A lower bound worked in full for acetyl fluoride (C₂H₃FO), (4e, 4o)

The model geometry is Cs, with these bond lengths in Å: C1–C2 1.48; C2–F 1.37; C2–O 1.18; C1–H1, C1–H2 1.09; C1–H3 1.09. Angles: F–C2–C1 110°, O–C2–C1 131°, H3–C1–C2 110°, H1–C1–C2 109°. Dihedrals: H1–C1–C2–F 59°, H3–C1–C2–F 180°, O–C2–C1–H3 0°. H is the Coulomb Hamiltonian of 4 electrons in the 4 natural orbitals of a ¹A′ CASSCF/cc-pVDZ solution, with 14 inner orbitals (12 a′, 2 a″) kept full.

Orbitals (Cs labels; main atomic weights):
1 (a′): σ(C2–O); O 2p 63%, C2 2p 22%
2 (a″): π(C2–O); O 2p 66%, C2 2p 31%
3 (a″): π*(C2–O); C2 2p 58%, O 2p 31%
4 (a′): σ*(C2–O); C2 2s 27%, C2 2p 24%, O 2p 22%, non-valence 11%

With E_pq = Σ_σ a†_pσ a_qσ, and leaving out the constant energy of the nuclei and inner orbitals, H = Σ h_pq E_pq + ½ Σ (pq|rs)(E_pq E_rs − δ_qr E_ps). The integrals below, rounded to whole millihartrees (mEh), define this finite model, whose lower bounds say nothing about the continuum. Those not related to them by permutation symmetry are zero.
h₁₁ = −3011, h₂₂ = −2381, h₃₃ = −1866, h₄₄ = −1611, h₁₄ = 251, h₂₃ = −317
(11|11) = 837, (22|22) = 604, (33|33) = 622, (44|44) = 842, (11|22) = 635, (11|33) = 625, (11|44) = 811, (22|33) = 588, (22|44) = 640, (33|44) = 661
(12|12) = 51, (13|13) = 24, (14|14) = 200, (23|23) = 184, (24|24) = 37, (34|34) = 59
(11|14) = −87, (11|23) = 94, (12|13) = −4, (12|24) = −1, (12|34) = −48, (13|24) = −27, (13|34) = 10, (14|22) = −82, (14|23) = −152, (14|33) = −46, (14|44) = −83, (22|23) = 117, (23|33) = 72, (23|44) = 84, (24|34) = −5

Enclose its lowest singlet energy E by a trial state and a certificate short enough to check.

Energy bounds are rounded outwards (lower ones down, upper ones up), and floors on eigenvalues and the certificate's constant are rounded down. Gaps come from the printed energies.

The determinant Φ with occupations |2200⟩ has E₀ = 2h₁₁ + 2h₂₂ + (11|11) + (22|22) + 4(11|22) − 2(12|12) = −6905. These orthogonal functions have its spin:
E₃₂E₄₁Φ, with squared norm 4 and coupling to Φ −2(13|24) + 4(14|23) = −554
E₃₂²Φ/2, with coupling to Φ (23|23) = 184, lies −2h₂₂ + 2h₃₃ − (22|22) + (33|33) − 4(11|22) + 4(11|33) + 2(12|12) − 2(13|13) = 1062 above it
E₄₁²Φ/2, with coupling to Φ (14|14) = 200
E₃₁²E₄₂²Φ/4, with coupling to Φ 0
On Φ and these, H − E₀ has the lower triangle [0; −554, 9178; 184, −512, 1062; 200, −512, 0, 2853; 0, −554, 200, 184, 3941]. The coefficients 1, 0.05, −0.14, −0.06, 0.02 give E ≤ −6905 − 67.7422/1.0336 ≤ −6970.54. Full CI, which is numerically exact, gives E ≤ −6973.554, so the correlation energy E₀ − E is 68.554 mEh.

On 4 electrons, H is a sum over pairs of K = (h + h′)/3 + v, where h and h′ act on the pair's two electrons and v is their repulsion. A singlet has on average 3 singlet and 3 triplet pairs. Each costs at least K's lowest eigenvalue for its spin (the D condition). The normalized pair 11 has 2×(−3011)/3 + 837 = −1170.3, and 12 has (−3011 − 2381)/3 + 635 ± 51. Here are K's blocks, as rounded lower triangles, each with a floor on its eigenvalues that was proved by exact elimination.
Singlet 11, 14, 22, 23, 33, 44: [−1170.3; −4.7, −529.7; 51.0, −1.4, −983.3; −5.7, −75.0, 16.0, −643.7; 24.0, 14.1, 184.0, −47.6, −622.0; 200.0, 0.9, 37.0, −7.1, 59.0, −232.0] ≥ −1220.1
Singlet 12, 13, 24, 34: [−1111.3; −15.7, −976.7; 0.7, −200.0, −653.7; −179.0, 47.7, −26.7, −439.0] ≥ −1156.5
Triplet 12, 13, 24, 34: [−1213.3; −7.7, −1024.7; −2.7, 104.0, −727.7; 125.0, −27.7, −16.7, −557.0] ≥ −1236.4
Triplet 14, 23: [−929.7; −21.0, −1011.7] ≥ −1016.8
So E ≥ −3×1220.1 − 3×1236.4 = −7369.5, a gap of 578% of the correlation energy.

Holes give the Q condition. The full shell has the Fock elements F₁₁ = −3011 + 837 + 2×635 − 51 + 2×625 − 24 + 2×811 − 200 = 1693, F₂₂ = −2381 + 604 + 2×635 − 51 + 2×588 − 184 + 2×640 − 37 = 1677, F₃₃ = −1866 + 622 + 2×625 − 24 + 2×588 − 184 + 2×661 − 59 = 2237, F₄₄ = −1611 + 842 + 2×811 − 200 + 2×640 − 37 + 2×661 − 59 = 3159, F₁₄ = −184 and F₂₃ = 237, and the energy tr(h + F) = −103. Its 4 holes have −F for h and the same repulsion, and form 3 singlet and 3 triplet pairs.
Singlet 11, 14, 22, 23, 33, 44: [−291.7; −36.3, −606.3; 51.0, −1.4, −514.0; −5.7, −75.0, 53.7, −532.7; 24.0, 14.1, 184.0, −9.9, −869.3; 200.0, −30.6, 37.0, −7.1, 59.0, −1264.0] ≥ −1311.0
Singlet 12, 13, 24, 34: [−437.3; 11.0, −661.0; −21.7, −200.0, −935.0; −179.0, 25.3, 0, −1078.7] ≥ −1127.3
Triplet 12, 13, 24, 34: [−539.3; 19.0, −709.0; 19.7, 104.0, −1009.0; 125.0, −5.3, 10.0, −1196.7] ≥ −1220.2
Triplet 14, 23: [−1006.3; −21.0, −900.7] ≥ −1010.4
So E ≥ −103 − 3×1311.0 − 3×1220.2 = −7696.6, a gap of 1055%.

Subtracting squares first does better. Let γ_pq = ⟨E_pq⟩ and Γ_pq,rs = Σ_στ ⟨a†_pσ a†_qτ a_sτ a_rσ⟩ = Γ_qp,sr = Γ_rs,pq in a real state, so that ⟨H⟩ = Σ h_pq γ_pq + ½ Σ (pr|qs) Γ_pq,rs. ‖B‖² is ⟨B†B⟩ summed over any spin components, P†_pq = a†_p↑a†_q↓ + a†_q↑a†_p↓ (one term if p = q), T†_pq creates a normalized triplet pair, and σ_pq = a†_p σ a_q with Pauli's matrices.
s₁ = ‖T†₁₄‖² = 3 − 1.5γ₁₁ − 1.5γ₄₄ + 0.5Γ₁₄,₁₄ − 0.5Γ₁₄,₄₁
s₂ = ‖E₂₃ − 0.65E₁₄ + 0.21E₃₂ − 0.14E₄₁‖² = 0.0196γ₁₁ + 0.0441γ₂₂ + γ₃₃ + 0.4225γ₄₄ + 0.4421Γ₁₄,₄₁ + 1.0441Γ₂₃,₃₂ + 0.182Γ₁₁,₄₄ − 0.553Γ₁₂,₄₃ − 1.3588Γ₁₃,₄₂ + 0.42Γ₂₂,₃₃
s₃ = ‖P†₁₁ + 0.56P†₂₂ + 0.09P†₃₃ + 0.08P†₄₄‖² = 1.3281 − γ₁₁ − 0.3136γ₂₂ − 0.0081γ₃₃ − 0.0064γ₄₄ + 0.5Γ₁₁,₁₁ + 0.1568Γ₂₂,₂₂ + 0.00405Γ₃₃,₃₃ + 0.0032Γ₄₄,₄₄ + 0.56Γ₁₁,₂₂ + 0.09Γ₁₁,₃₃ + 0.08Γ₁₁,₄₄ + 0.0504Γ₂₂,₃₃ + 0.0448Γ₂₂,₄₄ + 0.0072Γ₃₃,₄₄
s₄ = ‖E₁₂ − 0.64E₄₃ + 0.39E₃₄ − 0.23E₂₁‖² = 0.0529γ₁₁ + γ₂₂ + 0.4096γ₃₃ + 0.1521γ₄₄ + 1.0529Γ₁₂,₂₁ + 0.5617Γ₃₄,₄₃ − 0.46Γ₁₁,₂₂ − 1.4594Γ₁₃,₂₄ + 1.0744Γ₁₄,₂₃ − 0.4992Γ₃₃,₄₄
s₅ = ‖P†₂₂ + 0.48P†₂₃ − 0.2P†₁₁ + 0.13P†₃₃‖² = 1.5177 − 0.04γ₁₁ − 1.2304γ₂₂ − 0.2473γ₃₃ − 1.0848γ₂₃ + 0.02Γ₁₁,₁₁ + 0.5Γ₂₂,₂₂ + 0.2304Γ₂₃,₂₃ + 0.2304Γ₂₃,₃₂ + 0.00845Γ₃₃,₃₃ − 0.2Γ₁₁,₂₂ − 0.192Γ₁₁,₂₃ − 0.026Γ₁₁,₃₃ + 0.96Γ₂₂,₂₃ + 0.13Γ₂₂,₃₃ + 0.1248Γ₂₃,₃₃
s₆ = ‖E₁₄ − 0.1E₃₂ + 0.06E₄₁ + 0.05E₃₃‖² = 0.0036γ₁₁ + 0.01γ₂₂ + 0.0025γ₃₃ + γ₄₄ − 0.01γ₂₃ + 1.0036Γ₁₄,₄₁ + 0.01Γ₂₃,₃₂ + 0.0025Γ₃₃,₃₃ + 0.12Γ₁₁,₄₄ − 0.2Γ₁₂,₄₃ − 0.012Γ₁₃,₄₂ + 0.106Γ₁₃,₄₃ − 0.01Γ₂₃,₃₃
s₇ = ‖E₂₄ − 0.88E₁₃‖² = 0.7744γ₃₃ + γ₄₄ + 0.7744Γ₁₃,₃₁ + Γ₂₄,₄₂ − 1.76Γ₁₄,₃₂
s₈ = ‖σ₁₄ − 0.33σ₂₃ + 0.08σ₃₂ − 0.08σ₄₁‖² = 0.0192γ₁₁ + 0.0192γ₂₂ + 0.3267γ₃₃ + 3γ₄₄ − 2.0128Γ₁₄,₁₄ − 1.0064Γ₁₄,₄₁ − 0.2306Γ₂₃,₂₃ − 0.1153Γ₂₃,₃₂ + 0.48Γ₁₁,₄₄ − 0.4256Γ₁₂,₃₄ − 0.2128Γ₁₂,₄₃ + 1.3456Γ₁₃,₂₄ + 0.6728Γ₁₃,₄₂ + 0.1584Γ₂₂,₃₃
s₉ = ‖E₁₃ + 0.88E₂₄ − 0.32E₁₂‖² = 0.1024γ₂₂ + γ₃₃ + 0.7744γ₄₄ − 0.64γ₂₃ + 0.1024Γ₁₂,₂₁ + Γ₁₃,₃₁ + 0.7744Γ₂₄,₄₂ − 0.64Γ₁₂,₃₁ − 0.5632Γ₁₄,₂₂ + 1.76Γ₁₄,₃₂

In ⟨H⟩ − 135.8s₁ − 287s₂ − 211s₃ − 127s₄ − 54s₅ − 523s₆ − 141.5s₇ − 88.9s₈ − 4.5s₉, these coefficients change:
constant: −3×135.8 − 1.3281×211 − 1.5177×54 ≥ −769.59
γ₁₁: −3011 + 1.5×135.8 − 0.0196×287 + 211 − 0.0529×127 + 0.04×54 − 0.0036×523 − 0.0192×88.9 ≈ −2610.07
γ₂₂: −2381 − 0.0441×287 + 0.3136×211 − 127 + 1.2304×54 − 0.01×523 − 0.0192×88.9 − 0.1024×4.5 ≈ −2395.44
γ₃₃: −1866 − 287 + 0.0081×211 − 0.4096×127 + 0.2473×54 − 0.0025×523 − 0.7744×141.5 − 0.3267×88.9 − 4.5 ≈ −2334.38
γ₄₄: −1611 + 1.5×135.8 − 0.4225×287 + 0.0064×211 − 0.1521×127 − 523 − 141.5 − 3×88.9 − 0.7744×4.5 ≈ −2481.21
γ₂₃: −634 + 1.0848×54 + 0.01×523 + 0.64×4.5 ≈ −567.31
Γ₁₁,₁₁: 418.5 − 0.5×211 − 0.02×54 = 311.92
Γ₁₂,₂₁: 51 − 1.0529×127 − 0.1024×4.5 ≈ −83.18
Γ₁₃,₃₁: 24 − 0.7744×141.5 − 4.5 ≈ −90.08
Γ₁₄,₁₄: 811 − 0.5×135.8 + 2.0128×88.9 ≈ 922.04
Γ₁₄,₄₁: 200 + 0.5×135.8 − 0.4421×287 − 1.0036×523 + 1.0064×88.9 ≈ −294.4
Γ₂₂,₂₂: 302 − 0.1568×211 − 0.5×54 ≈ 241.92
Γ₂₃,₂₃: 588 − 0.2304×54 + 0.2306×88.9 ≈ 596.06
Γ₂₃,₃₂: 184 − 1.0441×287 − 0.2304×54 − 0.01×523 + 0.1153×88.9 ≈ −123.08
Γ₂₄,₄₂: 37 − 141.5 − 0.7744×4.5 ≈ −107.98
Γ₃₃,₃₃: 311 − 0.00405×211 − 0.00845×54 − 0.0025×523 ≈ 308.38
Γ₃₄,₄₃: 59 − 0.5617×127 ≈ −12.34
Γ₄₄,₄₄: 421 − 0.0032×211 ≈ 420.32
Γ₁₁,₂₂: 51 − 0.56×211 + 0.46×127 + 0.2×54 = 2.06
Γ₁₁,₂₃: −8 + 0.192×54 ≈ 2.37
Γ₁₁,₃₃: 24 − 0.09×211 + 0.026×54 ≈ 6.41
Γ₁₁,₄₄: 200 − 0.182×287 − 0.08×211 − 0.12×523 − 0.48×88.9 ≈ 25.45
Γ₁₂,₃₁: −8 + 0.64×4.5 = −5.12
Γ₁₂,₃₄: −54 + 0.4256×88.9 ≈ −16.16
Γ₁₂,₄₃: −304 + 0.553×287 + 0.2×523 + 0.2128×88.9 ≈ −21.77
Γ₁₃,₂₄: −96 + 1.4594×127 − 1.3456×88.9 ≈ −30.28
Γ₁₃,₄₂: −304 + 1.3588×287 + 0.012×523 − 0.6728×88.9 ≈ 32.44
Γ₁₃,₄₃: −92 − 0.106×523 ≈ −147.44
Γ₁₄,₂₂: −2 + 0.5632×4.5 ≈ 0.53
Γ₁₄,₂₃: −96 − 1.0744×127 ≈ −232.45
Γ₁₄,₃₂: −54 + 1.76×141.5 − 1.76×4.5 = 187.12
Γ₂₂,₂₃: 234 − 0.96×54 = 182.16
Γ₂₂,₃₃: 184 − 0.42×287 − 0.0504×211 − 0.13×54 − 0.1584×88.9 ≈ 31.72
Γ₂₂,₄₄: 37 − 0.0448×211 ≈ 27.55
Γ₂₃,₃₃: 144 − 0.1248×54 + 0.01×523 ≈ 142.49
Γ₃₃,₄₄: 59 − 0.0072×211 + 0.4992×127 ≈ 120.88
Sharing each, unrounded, among its equal moments gives new integrals, and a new K.
Singlet 11, 14, 22, 23, 33, 44: [−1116.21; −4.71, −1069.45; 2.06, 0.38, −1113.13; 1.67, −22.66, −4.91, −1103.63; 6.41, 14.14, 31.72, −32.96, −939.49; 25.45, 0.94, 27.55, −7.07, 120.88, −813.49] ≥ −1119.12
Singlet 12, 13, 24, 34: [−1116.68; −3.11, −1113.23; 0.67, 1.08, −1093.54; −18.97, 19.95, −15.55, −956.53] ≥ −1119.09
Triplet 12, 13, 24, 34: [−950.33; 2.01, −933.08; −2.67, −31.36, −877.57; 2.80, 0.05, −5.55, −931.86] ≥ −951.12
Triplet 14, 23: [−480.66; −209.78, −857.47] ≥ −951.04
So E ≥ −769.59 − 3×1119.12 − 3×951.12 = −6980.31, a gap of 9.9%, and with the short trial state −6980.31 ≤ E ≤ −6970.54.

What each square buys, with the weights optimized afresh each time:
square | E ≥ with those up to it | E ≥ with all but it
s₁ | −7228 | −7102.0
s₂ | −7139.7 | −7093.8
s₃ | −7074.6 | −7116.7
s₄ | −7039.2 | −7044.4
s₅ | −7020.5 | −7011.7
s₆ | −7006.0 | −7018.5
s₇ | −6996.2 | −6997.5
s₈ | −6981.3 | −6996.2
s₉ | −6979.9 | −6981.3

A semidefinite program over all squares of aa, a†a† and a†a (DQG) certifies −6974.854 (a gap of 1.9%, in 0.04 s). Adding T1 and T2′, the sums of two squares of cubic operators whose three-electron terms cancel, gives −6973.584 (a gap of 0.044%, in 0.09 s).